A particle in a wavy disc with the harmonics 2 and 6

A hard wall follows (0.6ρ cos t, ρ sin t), with ρ = 1 + 0.1 cos 2t − 0.02 cos 6t. Bound the lowest eigenvalue λ of the continuum −∇² inside.

Bounds, including those on the sums u and v, are rounded outwards (lower ones down, upper ones up). Percentages come from the printed bounds.

The area is 0.60312π, so Faber–Krahn gives λ ≥ 9.588. In polar coordinates, these two sums solve −∇²ψ = k²ψ exactly, for k = 3.15 and 3.2:

u = J₀(3.15r) − 0.49 J₂(3.15r) cos 2θ − 0.38 J₄(3.15r) cos 4θ − 3.7 J₆(3.15r) cos 6θ
v = J₀(3.2r) − 0.45 J₂(3.2r) cos 2θ − 0.41 J₄(3.2r) cos 4θ − 3.2 J₆(3.2r) cos 6θ

Along the part of the wall that symmetry doesn't repeat, with each term rounded to three decimals and left out if that gives zero:

t | r, θ | u on the wall | v on the wall
0° | 0.648, 0.0° | 0.200 − 0.177 − 0.014 − 0.005 = 0.004 | 0.182 − 0.166 − 0.016 − 0.005 = −0.005
7.5° | 0.659, 12.4° | 0.180 − 0.164 − 0.010 − 0.001 = 0.005 | 0.161 − 0.154 − 0.011 − 0.001 = −0.005
15° | 0.690, 24.1° | 0.126 − 0.127 + 0.002 + 0.006 = 0.007 | 0.106 − 0.119 + 0.002 + 0.005 = −0.006
22.5° | 0.731, 34.6° | 0.055 − 0.072 + 0.016 + 0.009 = 0.008 | 0.035 − 0.067 + 0.018 + 0.008 = −0.006
30° | 0.772, 43.9° | −0.013 − 0.008 + 0.025 + 0.002 = 0.006 | −0.033 − 0.008 + 0.029 + 0.001 = −0.011
37.5° | 0.804, 52.0° | −0.064 + 0.053 + 0.026 − 0.011 = 0.004 | −0.083 + 0.049 + 0.029 − 0.011 = −0.016
45° | 0.825, 59.0° | −0.096 + 0.106 + 0.018 − 0.019 = 0.009 | −0.115 + 0.098 + 0.020 − 0.018 = −0.015
52.5° | 0.838, 65.3° | −0.116 + 0.148 + 0.005 − 0.018 = 0.019 | −0.135 + 0.137 + 0.006 − 0.017 = −0.009
60° | 0.852, 70.9° | −0.136 + 0.180 − 0.008 − 0.010 = 0.026 | −0.154 + 0.167 − 0.009 − 0.009 = −0.005
67.5° | 0.871, 76.0° | −0.162 + 0.205 − 0.021 + 0.003 = 0.025 | −0.180 + 0.190 − 0.024 + 0.003 = −0.011
75° | 0.894, 80.9° | −0.191 + 0.223 − 0.033 + 0.017 = 0.016 | −0.209 + 0.206 − 0.038 + 0.016 = −0.025
82.5° | 0.913, 85.5° | −0.215 + 0.233 − 0.042 + 0.030 = 0.006 | −0.232 + 0.215 − 0.047 + 0.028 = −0.036
90° | 0.920, 90.0° | −0.224 + 0.237 − 0.045 + 0.035 = 0.003 | −0.240 + 0.218 − 0.051 + 0.033 = −0.040

A fine grid with a bound on the second derivative proves u ≥ 0.0030 and v ≤ −0.0049 on the whole wall. As v(0) = 1, a nodal domain of v lies inside, so λ ≤ 3.2² = 10.24. If u were negative somewhere inside, that nodal domain would have the level 3.15², and so by Faber–Krahn an area of at least 0.5828π. For r ≤ 0.15, |Jₘ(x)| ≤ (x/2)ᵐ/m! gives u ≥ J₀(0.4725) − 0.014 > 0. The remaining area 0.58062π is too small. So u is positive, and by Barta λ ≥ 3.15² = 9.9225. Linear programs for the coefficients, which must leave a margin for the gaps in the grid, give:

highest order | lower | upper | gap/upper | time
0 | 6.8 | 13.8 | 51% | 0.2 s
2 | 9.59 | 10.48 | 8.5% | 0.3 s
4 | 9.77 | 10.31 | 5.2% | 0.3 s
8 | 10.029 | 10.112 | 0.82% | 0.4 s
14 | 10.063 | 10.079 | 0.16% | 0.7 s
22 | 10.0694 | 10.0720 | 0.026% | 1.0 s

The best lower bound, 10.0694, beats Faber–Krahn by 5.0%.